Magnetization steps of spins 3/2 on a cube

All 8 sites have spin s = 3/2. H = Σ J Sᵢ·Sⱼ over 12 bonds:
J = 1 on 1–2, 1–4, 1–6, 2–3, 2–7, 3–4, 3–8, 4–5, 5–6, 5–8, 6–7, 7–8
Bound the lowest energy E(S) of each total spin. With M the total Sᶻ, which M are provably the ground state's in H − hM?

Bounds on E(S) are rounded outwards (lower ones down, upper ones up). Gaps, steps and percentages come from the printed numbers.

The polarized state has E(12) = 12×2.25 = 27. A magnon Σ uᵢS⁻ᵢ lowers this by ε if εuᵢ = Σⱼ J sⱼ(uᵢ − uⱼ). Here Σⱼ J sⱼ is 4.5 on every site, which leads to ε(ε − 3)³(ε − 6)³(ε − 9) = 0. The largest ε is 9. With each spin split into 2s spins 1/2, magnons are bosons whose hard cores and SᶻSᶻ repulsion (J > 0) only raise the energy, so E(12 − k) ≥ 27 − 9k, and ε is the saturation field. A mode with this ε has u = 1 on {1,3,5,7} and −1 on {2,4,6,8}.

For S = 3, split H − 3M into solvable pieces and their symmetry images, whose minima add up to a lower bound. S(A) sums the spins on the sites A, and a ⊗ b → c gives the sizes of two spins and of their sum. M′ is a piece's own M:
  0.5 S(1,3)·S(2,4) − M′ is least at 3 ⊗ 3 → 1: 0.5×(−11) − 1×1 = −6.5 [6 images]
Bonds in several pieces get their full J: 2×0.5 = 1 on 1–2 (and bonds equivalent by symmetry). The pieces' fields total 3×1 = 3 on every site. The sum is −6×6.5 = −39, so at M = S, E(S) ≥ −39 + 3S.

A moment bound minimizes ⟨H⟩ requiring only ⟨O†O⟩ ≥ 0 for spin polynomials O of a given degree (at degree 3, scalars and vectors on connected sites), and that S² acts as S(S+1) in the moments used. From degree 2 it also uses two facts about a sector's lowest state: ⟨[H, Sᵢ·Sⱼ×Sₖ]⟩ = 0, and ⟨[O, [H, O]]⟩ ≥ 0 for O = Σ c Sᵢ·Sⱼ. At S = 3 the sizes are 3 (<0.1 s), 24 (<0.1 s) and 93 (0.1 s) moments. Certified bounds on E(S), with the pieces retuned for each S:
S | multiplets | magnons ≥ | pieces ≥ | degree 1 ≥ | degree 2 ≥ | degree 3 ≥ | trial ≤
11 | 7 | 18.000 | 18.000 | 4.499 | 17.874 | 17.999 | 18.000
10 | 28 | 9.000 | 9.000 | −3.751 | 9.514 | 9.693 | 9.700
9 | 84 | 0.000 | 1.500 | −11.251 | 1.906 | 2.107 | 2.121
8 | 202 | −9.000 | −6.000 | −18.001 | −4.945 | −4.745 | −4.726
7 | 406 | −18.000 | −12.000 | −24.001 | −11.037 | −10.853 | −10.831
6 | 700 | −27.000 | −18.000 | −29.251 | −16.370 | −16.211 | −16.188
5 | 1044 | −36.000 | −22.500 | −33.751 | −20.943 | −20.812 | −20.790
4 | 1351 | −45.000 | −27.000 | −37.501 | −24.755 | −24.653 | −24.633
3 | 1505 | −54.000 | −30.000 | −40.501 | −27.806 | −27.730 | −27.711
2 | 1400 | −63.000 | −33.000 | −42.751 | −30.094 | −30.038 | −30.023
1 | 1000 | −72.000 | −33.000 | −44.251 | −31.618 | −31.576 | −31.566
0 | 364 | −81.000 | −33.000 | −45.001 | −32.376 | −32.340 | −32.337

Relative to the spectrum's width, about 27 + 32.337 = 59.337, the worst gaps to the trial energies are 82% for magnons (at S = 0), 5.0% for pieces (at S = 2), 23% for degree 1 (at S = 11), 0.37% for degree 2 (at S = 8) and 0.039% for degree 3 (at S = 6).

M = S is lowest wherever its trial energy − hS is below the lower bound − hS′ of every other spin S′. That proves these steps below saturation:
  M = 0 between h = 0 and −31.576 + 32.337 = 0.761
  M = 1 between h = −31.566 + 32.34 = 0.774 and −30.038 + 31.566 = 1.528
  M = 2 between h = −30.023 + 31.576 = 1.553 and −27.73 + 30.023 = 2.293
  M = 3 between h = −27.711 + 30.038 = 2.327 and −24.653 + 27.711 = 3.058
  M = 4 between h = −24.633 + 27.73 = 3.097 and −20.812 + 24.633 = 3.821
  M = 5 between h = −20.79 + 24.653 = 3.863 and −16.211 + 20.79 = 4.579
  M = 6 between h = −16.188 + 20.812 = 4.624 and −10.853 + 16.188 = 5.335
  M = 7 between h = −10.831 + 16.211 = 5.38 and −4.745 + 10.831 = 6.086
  M = 8 between h = −4.726 + 10.853 = 6.127 and 2.107 + 4.726 = 6.833
  M = 9 between h = 2.121 + 4.745 = 6.866 and 9.693 − 2.121 = 7.572
  M = 10 between h = 9.7 − 2.107 = 7.593 and 18 − 9.7 = 8.3
  M = 11 between h = 18 − 9.693 = 8.307 and 27 − 18 = 9
The widest of these, at M = 0, spans 8.5% of the saturation field. The graph is bipartite, so Lieb–Mattis gives S = 0 at h = 0 without any numerics.